Building the Kantorovich potential of three dipoles on 8 sites of a triangular lattice

A finite lattice model has three dipoles, at most one per site. Along two unit vectors at 60°, the sites are A (2,0), B (3,0), C (4,0), D (0,1), E (1,1), F (2,1), G (1,2), H (1,3):

     A B C
  D E F
     G
      H

The dipolar pair energy 400/r³ is rounded to w = 400, 77, 50, 22, 15, 9 at squared distances r² = 1, 3, 4, 7, 9, 13. The mean occupations are ρ = A 0.65, B 0.15, C 0.45, D 0.3, E 0.65, F 0.25, G 0.35, H 0.2. A plan is a mixture of configurations (lists of occupied sites) with these means, and V is the least mean repulsion of any plan. No quantum state with these occupations has less.

The pair energies are
    B   C  D   E   F   G   H
A 400  50 77 400 400  77  22
B     400 22  77 400  50  22
C          9  22  77  22  15
D            400  50  77  22
E                400 400  50
F                    400  77
G                        400

Given any potential u on the sites, call a configuration's repulsion minus its sum of u its net energy. If c is the lowest of the 56 net energies, averaging gives V ≥ c + Σ u_i ρ_i. Start from the Hartree potential Σ_{j≠i} w_ij ρ_j, rounded: u = A 497, B 619, C 139, D 361, E 651, F 785, G 531, H 223. The lowest is BDG, with c = 149 − 619 − 361 − 531 = −1362, so V ≥ −1362 + 1436.6 = 74.6.

If every lowest configuration has at most k dipoles in a set S, but ρ(S) > k, raising u on S by δ gains δ(ρ(S) − k), until a fuller configuration ties. Each step scans many sets for an S with a large gain. It lists the configurations that are lowest, then one that ties with them soonest and its present net energy.
1. S = ACDE has ρ = 2.05 but gets 1 from BDG. ADG has 2 there, at 231 − 497 − 361 − 531 = −1158, so δ = 204. Now u = (701, 619, 343, 565, 855, 785, 531, 223), c = −1566, V ≥ 288.8.
2. S = ACEFGH has ρ = 2.55 but gets at most 2 from ADG, BDG. CEF has 3 there, at 499 − 343 − 855 − 785 = −1484, so δ = 82. Now u = (783, 619, 425, 565, 937, 867, 613, 305), c = −1730, V ≥ 333.9.
3. S = AE has ρ = 1.3 but gets 1 from ADG, CEF. ACE has 2 there, at 472 − 783 − 425 − 937 = −1673, so δ = 57. Now u = (840, 619, 425, 565, 994, 867, 613, 305), c = −1787, V ≥ 351.
4. S = AEFGH has ρ = 2.1 but gets 2 from ACE, ADG, CEF. AEH has 3 there, at 472 − 840 − 994 − 305 = −1667, so δ = 120. Now u = (960, 619, 425, 565, 1114, 987, 733, 425), c = −2027, V ≥ 363.
5. S = ABEFG has ρ = 2.05 but gets 2 from ACE, ADG, AEH, CEF. BEG has 3 there, at 527 − 619 − 1114 − 733 = −1939, so δ = 88. Now u = (1048, 707, 425, 565, 1202, 1075, 821, 425), c = −2203, V ≥ 367.4.
6. S = ABCFGH has ρ = 2.05 but gets 2 from ACE, ADG, AEH, BEG, CEF. ACG has 3 there, at 149 − 1048 − 425 − 821 = −2145, so δ = 58. Now u = (1106, 765, 483, 565, 1202, 1133, 879, 483), c = −2319, V ≥ 370.3.
7. S = ABF has ρ = 1.05 but gets 1 from ACE, ACG, ADG, AEH, BEG, CEF. ADF has 2 there, at 527 − 1106 − 565 − 1133 = −2277, so δ = 42. Now u = (1148, 807, 483, 565, 1202, 1175, 879, 483), c = −2361, V ≥ 372.4.
8. S = BCDH has ρ = 1.1 but gets 1 from ACE, ACG, ADF, ADG, AEH, BEG, CEF. BEH has 2 there, at 149 − 807 − 1202 − 483 = −2343, so δ = 18. Now u = (1148, 825, 501, 583, 1202, 1175, 879, 501), c = −2379, V ≥ 374.2.

The lowest configurations can now be mixed into ρ, and such a plan attains the bound:
probability | configuration | repulsion | sum of u
0.25 | ADG | 77 + 77 + 77 = 231 | 2610
0.2 | ACE | 50 + 400 + 22 = 472 | 2851
0.2 | CEF | 22 + 77 + 400 = 499 | 2878
0.1 | AEH | 400 + 22 + 50 = 472 | 2851
0.1 | BEH | 77 + 22 + 50 = 149 | 2528
0.05 | ACG | 50 + 77 + 22 = 149 | 2528
0.05 | ADF | 77 + 400 + 50 = 527 | 2906
0.05 | BEG | 77 + 50 + 400 = 527 | 2906
Hence V = 0.25·231 + 0.2·472 + 0.2·499 + 0.1·472 + 0.1·149 + 0.05·149 + 0.05·527 + 0.05·527 = 374.2, which is 344.23 below the mean field, Σ_{i<j} w_ij ρ_i ρ_j ≈ 718.43. Relative to that 344.23, the gap was 87% initially, 12% after step 2, 3.3% after step 4, 1.1% after step 6 and 0.52% after step 7.

An error in the potential leaves the bound valid, at this price:
change | a lowest configuration | change in c | change in Σ u_i ρ_i | loss
u_A + 5 | ACE | −5 | 3.25 | 1.75
u_A − 5 | BEG | 0 | −3.25 | 3.25
u_C + 5 | ACE | −5 | 2.25 | 2.75
u_C − 5 | ADF | 0 | −2.25 | 2.25
u_D + 5 | ADF | −5 | 1.5 | 3.5
u_D − 5 | ACE | 0 | −1.5 | 1.5
u_H + 5 | AEH | −5 | 1 | 4
u_H − 5 | ACE | 0 | −1 | 1